Three strictly correlated electrons in a dome-shaped cloud with a super-Gaussian core

In continuous three-dimensional space, three electrons have a density ρ that is the sum of a part ∝ exp(−r³), holding 2, and a part ∝ (1 − r²/100) for r < 10, holding 1. Pairs at distance d repel with w = 1/d. V is the least mean repulsion of any plan, a joint distribution of the 3 positions with density ρ.

Bounds on V are rounded outwards (lower ones down, upper ones up), and percentages come from the printed numbers.

A first bound uses only ∫r²ρ ≈ 2·0.903 + 1·(300/7) ≈ 44.7. As Σ_{i<j} d² = 3Σ|r_i|² − |Σr_i|², the mean d² of the 3 pairs is at most 1·44.7 = 44.7, and since w is falling and convex in d², V is at least 3 times w at that d²: V ≥ 0.448.

Upper bounds. The mean number N(r) within r is 1, 2 at r = 0.884, 1.72. Cut ρ into 1200 thin shells of equal weight, deal them into 400 equally likely configurations, optimize each one's angles and rotate it at random. Placing electrons at N(r) = t, 1 + t, 2 + t for 0 < t < 1 gives V ≤ 0.939821, the zigzag t, 2 − t, 2 + t gives 0.907663, and annealing the deal gives 0.906551 (2 s).

Lower bounds. Suppose w ≥ g = u(r) + u(r′) + Σ_{l≤L} K_l(r, r′) P_l(cos θ) at all radii and mutual angles θ, where each kernel K_l is positive semidefinite. Summed over all pairs and self-pairs, its term is a sum of squared multipole moments, which average at least those of ρ (zero for l > 0). So V ≥ 2∫ρu + ½∬ρρK₀ − ½Σ∫ρK_l(r, r). A semidefinite program finds g in 18 radial splines, and interval arithmetic checks it everywhere, lowering it slightly where needed. Gaps to the best plan are relative to its repulsion:
L | unknowns | V ≥ | gap | time | g at r = r′ = 1.1
0 | 171 | 0.867738 | 4.3% | 4 s | 0.455
1 | 342 | 0.906260 | 0.032% | 5 s | 0.595 + 0.146 cos θ
2 | 513 | 0.906261 | 0.032% | 6 s | 0.595 + 0.146 cos θ
3 | 684 | no gain | 0.032% | 8 s | 0.595 + 0.146 cos θ
Terms of g under 0.0005 in size are left out.

So 0.906261 ≤ V ≤ 0.906551. What follows is uncertified.

The bound's derivative approximates the Kantorovich potential v = δV/δρ; a trap −v would balance the repulsion. The last three columns are averages over the best plan, for an electron at r and for the count within r:
r | N(r) | ρ | v − v(8.1) | r² × outward force | distance to nearest neighbour | count's variance
0.47 | 0.20 | 0.43 | 1.07 | 0.06 | 1.8 | 0.16
0.71 | 0.60 | 0.33 | 1.00 | 0.16 | 1.7 | 0.24
0.84 | 0.90 | 0.26 | 0.958 | 0.23 | 1.7 | 0.09
0.97 | 1.20 | 0.19 | 0.914 | 0.32 | 1.7 | 0.21
1.1 | 1.47 | 0.13 | 0.870 | 0.41 | 1.7 | 0.30
1.3 | 1.78 | 0.054 | 0.802 | 0.58 | 1.9 | 0.17
3.5 | 2.10 | 0.00052 | 0.292 | 1.66 | 3.3 | 0.09
5.9 | 2.41 | 0.00039 | 0.0879 | 1.88 | 5.6 | 0.24
8.1 | 2.81 | 0.00021 | 0 | 1.95 | 8.0 | 0.16

How closely the rounded series for g follow w at r = r′ = 1.1:
θ | w | L = 1 | L = 2
15° | 3.482 | 0.736 | 0.736
30° | 1.756 | 0.721 | 0.721
45° | 1.188 | 0.698 | 0.698
60° | 0.909 | 0.668 | 0.668
75° | 0.747 | 0.633 | 0.633
90° | 0.643 | 0.595 | 0.595
105° | 0.573 | 0.557 | 0.557
120° | 0.525 | 0.522 | 0.522
150° | 0.471 | 0.469 | 0.469
180° | 0.455 | 0.449 | 0.449

Each program's dual is a relaxed pair distribution. In any plan 3 + 2⟨Σ_{i<j} P_l(cos θ)⟩ is a mean square, but these distributions need to keep it nonnegative only for l ≤ L:
l | L = 1 | L = 2 | plan
1 | 0.8 | 0.8 | 0.8
2 | 5 | 5 | 5
3 | 1.7 | 1.7 | 1.1
4 | 4 | 4 | 4
5 | 2.2 | 2.2 | 1.6
6 | 4 | 4 | 5

Some of the plan's configurations, as radii and angles from the outermost, with their repulsion before rounding:
3.8 at 0°, 1.5 at 147°, 0.37 at 48°: repulsion 1.02
5.5 at 0°, 1.2 at 137°, 0.55 at 51°: repulsion 0.924
6.5 at 0°, 1.1 at 124°, 0.66 at 62°: repulsion 0.874
7.6 at 0°, 0.99 at 112°, 0.76 at 73°: repulsion 0.833
9.2 at 0°, 0.89 at 97°, 0.84 at 87°: repulsion 0.792